NH₃⁹⁺ as a tall trigonal pyramid: a two-sided bound from Temple's inequality, with the next level bounded by Sturmians

An electron moves around these fixed nuclei, with positions (x, y, z) in bohr:
  1: charge 7 at (0, 0, 0.003)
  2: charge 1 at (0.185, 0, −0.397)
  3: charge 1 at (−0.092, 0.16, −0.397)
  4: charge 1 at (−0.092, −0.16, −0.397)
E is the ground-state energy. In atomic units, without the constant repulsion between the nuclei, H = −∇²/2 + V, where V is the sum over the nuclei of −(charge)/(distance from the nucleus). Write Δ for ∇².
A variational calculation with many Gaussians gives E ≈ −31.426 (computed). It guides the search, but the proof does not rely on it. The task is to bound E from both sides, without a basis set. Proved bounds are rounded outwards at each step, and the window comes from the printed bounds.

Let E₁ be the next level among states that are even in y, as the lowest one is. On these states (H − E)(H − E₁) ≥ 0, as no level lies between. For a trial state with mean ⟨H⟩ < E₁ and variance σ² = ⟨H²⟩ − ⟨H⟩², that gives
  ⟨H⟩ − σ²/(E₁ − ⟨H⟩) ≤ E ≤ ⟨H⟩ (Temple's inequality).
E₁ may be replaced by a proved lower bound that is still above ⟨H⟩, but not by a variational estimate, which is too high. So first bound E₁ from below.

Let T = (k² − ∇²)/2. By the Birman–Schwinger principle, H has as many levels below −k²/2 as −kT⁻¹V has eigenvalues above k. For one nucleus of charge Z, that operator's eigenvalues are Z/n, and its eigenfunctions are the Sturmians of shell n, which are hydrogen-like orbitals that all have the exponent k. Keep the shells n ≤ N on each nucleus, and raise its other eigenvalues to Z/(N + 1). In the inner product ⟨f|T|g⟩, that gives
  −kT⁻¹V ≤ C + F,
where the number C is the sum of Z/(N + 1) over the nuclei, and F is the sum of Z(1/n − 1/(N + 1)) times the projection on each shell that is kept. F has finite rank, so its eigenvalues are those of a small matrix of the Sturmians' overlaps. These are polynomials times exponentials, such as (1 + kR) exp(−kR) for two 1s Sturmians a distance R apart. If C plus F's second largest eigenvalue on these states is at most k, then E₁ ≥ −k²/2. Each step tries one more shell on each group of nuclei, up to N = 3, and keeps the best if it gains enough. Here are the smallest such k, rounded up, as shells are added, where N is listed for the groups of nuclei {1} and {2, 3, 4}:
  N | size of the matrix | C | k | F's two largest eigenvalues | −k²/2, rounded down
  1, 1 | 3 | 5.000 | 5.8 | 3.648, 0.798 | −16.9
  2, 1 | 6 | 3.833 | 5.57 | 4.833, 1.731 | −15.6 (kept)
  1, 2 | 10 | 4.500 | 5.65 | 3.927, 1.145 | −16.0
  3, 1 | 12 | 3.250 | 5.56 | 5.416, 2.301 | −15.5
  2, 2 | 13 | 3.333 | 5.36 | 5.142, 2.021 | −14.4 (kept)
One more step, not shown, raises the bound by less than 5% of its distance from the computed E, so it is not kept. At k = 5.36, the condition was verified in interval arithmetic, which proves E₁ ≥ −14.4.

Terms that are alike share a coefficient, and are written as sums:
  Σ is over all the nuclei
  Σ_B is over nuclei 2, 3 and 4
  Σ_K is over the pairs (2, 3), (2, 4) and (3, 4), 0.32 apart
  Σ_L is over the pairs (1, 2), (1, 3) and (1, 4), 0.44 apart
Inside a sum, a is the electron's distance from the first nucleus and b from the second. So |∇a| = 1 and Δa = 2/a, and c = ∇a·∇b is the cosine of the angle between the directions to the two nuclei. Also r² = x² + y² + z².

Now take ψ = P, with P a combination of Slater-like functions, so that Hψ = VP − ΔP/2. The variance is the mean square of Hψ/ψ − ⟨H⟩, the deviation of the local energy. The tables of regions show where that is large, but do not steer the search. Each round scans a fixed list of functions, with exponents and constants sized from the variational calculation, skipping any that are nearly combinations of those in use. Of the candidates that do not raise ⟨H⟩ too far, it keeps the one that gives the least σ². The others shown are sampled afterwards, favouring a low σ² or ⟨H⟩ but leaving out near-ties with the one kept. These rounds are only computed, and the last state is then treated rigorously.

Using the computed E, draw an exponent at random near 0.9√(−2E), and round it. Start with equal orbitals on all the nuclei, P = Σ(exp(−7.4a)).
Then ⟨H⟩ ≈ −18.8 and σ² ≈ 850. Temple's correction is about 850/4.4 ≈ 190.

Round 1. The variance comes from these regions:
  region | probability | share of σ² | mean deviation there
  within 0.1 of nucleus 1 | 3% | 2% | −25
  within 0.1 of nucleus 2, 3 or 4 | 12% | 83% | 49
  in between | 72% | 13% | −5
  over 0.3 from every nucleus | 13% | 2% | −10
Some of the candidates have these Laplacians:
  f = Σ_B(exp(−7.4a)), Δf = Σ_B((54.76 − 14.8/a) exp(−7.4a)).
  f = Σ_L((b² − a²) exp(−20b)), Δf = Σ_L((40a²/b − 120b − 400a² + 80ac + 400b²) exp(−20b)).
  f = Σ_L(exp(−5.92a − 1.48b)), Δf = Σ_L((−11.84/a − 2.96/b + 2.1904(17 + 8c)) exp(−5.92a − 1.48b)).
  f = Σ_L(exp(−7.4a)/(0.2 + b)), Δf = Σ_L((−14.8/(a(0.2 + b)) + 54.76/(0.2 + b) − 2/(b(0.2 + b)²) + 14.8c/(0.2 + b)² + 2/(0.2 + b)³) exp(−7.4a)).
  f = Σ_K(exp(−3.7a − 7.4b) + exp(−7.4a − 3.7b)), Δf = Σ_K((−7.4/a − 14.8/b + 13.69(5 + 4c)) exp(−3.7a − 7.4b) + (−14.8/a − 7.4/b + 13.69(5 + 4c)) exp(−7.4a − 3.7b)).
With the coefficients that minimize σ² for each of the 90 candidates, the results include:
  function | its coefficient | ⟨H⟩ | σ²
  Σ_B(exp(−7.4a)) | −0.99 | −31.28 | 10.9
  Σ_L((b² − a²) exp(−20b)) | 2.2 | −20.63 | 276
  Σ_L(exp(−5.92a − 1.48b)) | 37 | −30.88 | 43.6
  Σ_L(exp(−7.4a)/(0.2 + b)) | 41 | −30.85 | 39.7
  Σ_K(exp(−3.7a − 7.4b) + exp(−7.4a − 3.7b)) | −0.98 | −24.36 | 483
Keep Σ_B(exp(−7.4a)). Rounded, P = Σ(exp(−7.4a)) − 0.99 Σ_B(exp(−7.4a)).
Then ⟨H⟩ ≈ −31.25 and σ² ≈ 11. Temple's correction is about 11/17 ≈ 0.65.

Round 2. The variance comes from these regions:
  region | probability | share of σ² | mean deviation there
  within 0.1 of nucleus 1 | 18% | 64% | 4
  within 0.1 of nucleus 2, 3 or 4 | under 0.5% | 2% | −5
  in between | 68% | 33% | −1.0
  over 0.3 from every nucleus | 14% | 1% | −0.1
Some of the candidates have these Laplacians:
  f = Σ_L(exp(−3.7a − 3.7b)), Δf = Σ_L((−7.4/a − 7.4/b + 27.38(1 + c)) exp(−3.7a − 3.7b)).
  f = Σ_B(a² exp(−7.4a)), Δf = Σ_B((6 − 44.4a + 54.76a²) exp(−7.4a)).
  f = z² exp(−7.4√(0.1 + r²))/(0.1 + r²), Δf = (2/(0.1 + r²) − 51.8z²/((0.1 + r²)√(0.1 + r²)) − 14z²/(0.1 + r²)² + 54.76r²z²/(0.1 + r²)² + 37r²z²/((0.1 + r²)²√(0.1 + r²)) + 8r²z²/(0.1 + r²)³) exp(−7.4√(0.1 + r²)).
  f = z exp(−7.4√(0.03 + r²))/(0.03 + r²), Δf = (−37z/((0.03 + r²)√(0.03 + r²)) − 10z/(0.03 + r²)² + 54.76r²z/(0.03 + r²)² + 37r²z/((0.03 + r²)²√(0.03 + r²)) + 8r²z/(0.03 + r²)³) exp(−7.4√(0.03 + r²)).
  f = z exp(−10√(0.1 + r²)), Δf = (100r²z/(0.1 + r²) + 10r²z/((0.1 + r²)√(0.1 + r²)) − 50z/√(0.1 + r²)) exp(−10√(0.1 + r²)).
  f = Σ_L((a − b) exp(−7.4a)), Δf = Σ_L((2/a − 14.8(a − b)/a − 2/b + 14.8(c − 1) + 54.76(a − b)) exp(−7.4a)).
With the coefficients that minimize σ² for each of the 88 candidates, the results include:
  function | its coefficient | ⟨H⟩ | σ²
  Σ_L(exp(−5.92a − 1.48b)) | 0.24 | −31.419 | 0.393
  Σ_L(exp(−3.7a − 3.7b)) | 0.16 | −31.419 | 0.483
  Σ_B(a² exp(−7.4a)) | 0.29 | −31.285 | 9.07
  z² exp(−7.4√(0.1 + r²))/(0.1 + r²) | 0.57 | −31.293 | 9.56
  z exp(−7.4√(0.03 + r²))/(0.03 + r²) | −0.020 | −31.319 | 9.87
  z exp(−10√(0.1 + r²)) | −3.8 | −31.362 | 8.76
  Σ_L((a − b) exp(−7.4a)) | 0.12 | −31.402 | 1.19
Keep Σ_L(exp(−5.92a − 1.48b)). Rounded, P = Σ(exp(−7.4a)) − 0.987 Σ_B(exp(−7.4a)) + 0.24 Σ_L(exp(−5.92a − 1.48b)).
Then ⟨H⟩ ≈ −31.419 and σ² ≈ 0.39. Temple's correction is about 0.39/17 ≈ 0.023.
One more round finds a smaller σ², but it is below the search's preset floor on σ², so that state is not kept, and the search stops.

For the last state kept, integration with interval arithmetic on boxes, with separate bounds at the nuclei and far away, gives −31.4211 ≤ ⟨H⟩ ≤ −31.4172 and σ² ≤ 0.399. Temple's correction is at most 0.399/17.0 ≤ 0.0235, which proves −31.4446 ≤ E ≤ −31.4172, a window of 0.027.